Weighted clusters for the spin-1/2 Heisenberg model on the bilayer breathing kagome lattice, J = (1, 0.5, 0.8)

Spins 1/2 sit on the infinite bilayer breathing kagome lattice. Its 2D cell has six sites (A1 to A6), and A2(1,−1) is A2 shifted by (1,−1) cells. Each cell's 15 bonds form three symmetry classes:
class 1, J₁ = 1: A1–A2, A1–A3, A2–A3, A4–A5, A4–A6, A5–A6 (in a layer, making triangles)
class 2, J₂ = 0.5: A1–A2(1,−1), A1–A3(0,−1), A2–A3(−1,0), A4–A5(0,−1), A4–A6(1,−1), A5–A6(1,0) (in a layer, making triangles)
class 3, J₃ = 0.8: A1–A4, A2–A6, A3–A5 (rungs, making dimers)
H = Σ J Sᵢ·Sⱼ counts each bond once, with ħ = 1. Bound the ground-state energy per site, e.

Bounds are rounded outwards (lower ones down, upper ones up), and a tiny safety margin can shift even round values. Unless stated otherwise, gaps and percentages come from the printed numbers.

Let c₁, c₂, c₃ be the means of ⟨S·S⟩ over each class. Then e = c₁ + 0.5 c₂ + 0.4 c₃. Adding angular momenta shows 2c₂ + c₃ ≥ −5/4 on a three-arm star (A1, A4, A3(0,−1), A2(1,−1)), 2c₁ + c₂ + c₃ ≥ −3/2 on a four-arm star (A1, A2, A3, A4, A3(0,−1)) and 3c₁ ≥ −3/4 on a triangle (A1, A2, A3). Multiplying by 0.1, 0.3 and 2/15 and summing gives e ≥ −0.6750.

Any state bounds e from above. These repeat a unit along the given cell vectors, perhaps with commuting or disjoint gates on top, so that interval arithmetic can evaluate them on the infinite lattice.
optimized unit | repeated by | e ≤
six unentangled spins | (1,0) (0,1) | −0.2875 + 10⁻⁶
six spins with 15 commuting gates exp(−iθSᶻSᶻ), one a bond, in local axes | (1,0) (0,1) | −0.3993
one 12-site cluster | (1,0) (1,−2) | −0.4576
two 12-site clusters joined by eight 3-site gates | (2,−2) (1,1) | −0.4584

For Anderson's cluster bound, spread one cell's total couplings, 6 for c₁, 3 for c₂ and 2.4 for c₃, over the matching terms in a cluster, to make an operator W. Averaged over its symmetry copies, ⟨W⟩ = 6e in the ground state, so e ≥ λ/6 for its lowest eigenvalue λ. The weights can be tuned, and other terms added with weights that cancel over equivalent places, since neither changes that average. These are five of 38 clusters tried with tuned weights, each the best trade-off of bound and simplicity in its size range, except IV, picked as a weaker contrast:
I, A1 with its five neighbours and two further sites: A1, A4, A2, A3, A3(0,−1), A2(1,−1), A5, A6
II, a class-1 triangle with seven of its nine neighbours: A1, A2, A3, A6, A4, A5, A1(0,1), A3(0,−1), A2(1,0), A2(1,−1)
III, a class-1 triangle with its nine neighbours: A1, A2, A3, A4, A5, A6, A1(0,1), A2(1,0), A3(−1,0), A3(0,−1), A1(−1,1), A2(1,−1)
IV, a class-2 triangle with its nine neighbours: A1, A3(0,−1), A2(1,−1), A4, A5(0,−1), A6(1,−1), A2, A3, A1(0,−1), A2(0,−1), A1(1,−1), A3(1,−1)
V, a square with its ten neighbours: A1, A2, A6, A4, A3, A5, A3(−1,0), A3(0,−1), A5(−1,0), A5(0,−1), A1(−1,1), A2(1,−1), A4(−1,1), A6(1,−1)

The table has certified lower bounds on e, with the number of free weights in brackets. The gap is from a row's best bound to the best trial state's energy, relative to that energy's magnitude, 0.4584.
cluster | sites | bonds by class | equal weights | tuned weights | added pair terms | added four-site terms | gap | seconds
I | 8 | 6+3+3 | −0.5751 | −0.5058 (5) | −0.5046 (7) | −0.4995 (24) | 9.0% | 0.2
II | 10 | 6+6+3 | −0.5751 | −0.5004 (6) | −0.4999 (13) | −0.4995 (109) | 9.0% | 0.9
III | 12 | 6+9+3 | −0.5751 | −0.4997 (2) | none free | −0.4995 (4) | 9.0% | 0.5
IV | 12 | 9+6+3 | −0.5995 | −0.5016 (2) | none free | −0.5012 (4) | 9.3% | 0.5
V | 14 | 6+12+7 | −0.5451 | −0.4968 (6) | −0.4931 (13) | not run | 7.6% | 3
On V, tuned weights close 56% of the gap from −0.5451 and added pair terms 4.3%. The 10 sites of II beat the 12 of IV by 0.0017.

Number the sites of V from 1 to 14. Each row's terms share its weight evenly.
for | terms | equal weight | mean in a ground state of that W | tuned weight
c₁ | 1–2, 3–4 | 2 | −0.179 | 2.43
c₁ | 1–5, 2–5, 3–6, 4–6 | 4 | −0.271 | 3.57
c₂ | 1–8, 2–7, 3–9, 4–10 | 1 | −0.115 | 1.31
c₂ | 1–12, 2–11, 3–13, 4–14 | 1 | −0.115 | 1.31
c₂ | 7–11, 8–12, 9–13, 10–14 | 1 | −0.254 | 0.38
c₃ | 1–4, 2–3 | 24/35 | −0.458 | 2.4
c₃ | 5–6 | 12/35 | −0.453 | −0.02
c₃ | 7–9, 8–10 | 24/35 | −0.639 | 0.01
c₃ | 11–13, 12–14 | 24/35 | −0.639 | 0.01
Equal weights let c₁ be −0.271 on 1–5 but −0.179 on the equivalent 1–2. Tuning gives these two terms the weights 0.89 and 1.2, and both means become −0.211 in a mixture of the tuned W's lowest states. For total Sᶻ = 0, 1, 2, 3, 4, W's lowest levels are −2.9816, −2.9464, −2.8957, −2.8119, −2.6820, and no other sector goes below the least of them. With these rounded weights, interval Cholesky factorization proves W ≥ −2.9817, so e ≥ −0.4970. The table's −0.4968 comes from a separate certificate, with the weights tuned to seven decimals.

That optimum still tells apart operators that the lattice makes equivalent. Added terms equalize the sets (a), (b) and (c) in turn, each the best of up to four tried, using four of the seven further free weights.
set | added terms | mean just before its turn | weight
(a) | S·S on 1–10, 2–9, 3–7, 4–8 | 0.124 | 0.12
(a) | S·S on 1–14, 2–13, 3–11, 4–12 | 0.124 | 0.17
(a) | S·S on 7–13, 8–14, 9–11, 10–12 | 0.004 | −0.29
(b) | S·S on 1–13, 2–14, 3–12, 4–11 | −0.056 | 0.19
(b) | S·S on 5–9, 5–10, 6–7, 6–8 | −0.080 | −0.19
(c) | S·S on 1–11, 2–12, 3–14, 4–13 | 0.054 | 0.21
(c) | S·S on 5–7, 5–8, 6–9, 6–10 | 0.041 | −0.21
The nine earlier weights are now 2.42, 3.58, 1.42, 1.41, 0.17, 2.52, 0.01, −0.06, −0.07. With this rounding, W ≥ −2.9604, so e ≥ −0.4934, a gain of 0.0036. With unrounded weights, the three steps bring 88%, 3% and 9% of the gain. The table's −0.4931 comes from a separate certificate, with all 13 free weights tuned to seven decimals.

The best lower bound is the table's entry for V with added pair terms, whose certificate isn't printed. So −0.4931 ≤ e ≤ −0.4584, which is 0.1709 to 0.2056 below the unentangled state's −0.2875. Diagonalizing 18 sites with periods (1,1) (1,−2) gives an uncertified −0.4885.
uncertified mean | optimum of cluster V | best trial state | difference × coefficient in e
c₁ | −0.2089 | −0.2118 | −0.0029
c₂ | −0.1525 | −0.0537 | 0.0494
c₃ | −0.5197 | −0.5496 | −0.0120
The last column adds up to 0.0345, which differs from cluster V's gap of 0.0347 owing to rounding.

Retuning cluster III, without added terms, at other values of J₃ gives these bounds, beside its uncertified means:
J₃ | e ≥ | c₁ | c₂ | c₃
0.2 | −0.3727 | −0.24 | −0.21 | −0.24
0.4 | −0.4084 | −0.23 | −0.19 | −0.40
0.6 | −0.4512 | −0.22 | −0.18 | −0.46
1 | −0.5527 | −0.20 | −0.15 | −0.55
1.2 | −0.6094 | −0.19 | −0.14 | −0.58
1.6 | −0.7308 | −0.17 | −0.12 | −0.63
Used as a trial state at another J₃, the original ground state has energy e + (0.5 c₃)(J₃ − 0.8), which can't be below that row's bound. Since e ≤ −0.4584, J₃ = 1.6 gives c₃ ≥ (−0.7308 + 0.4584)/0.4 ≥ −0.681 and J₃ = 0.2 gives c₃ ≤ (−0.3727 + 0.4584)/(−0.3) ≤ −0.285.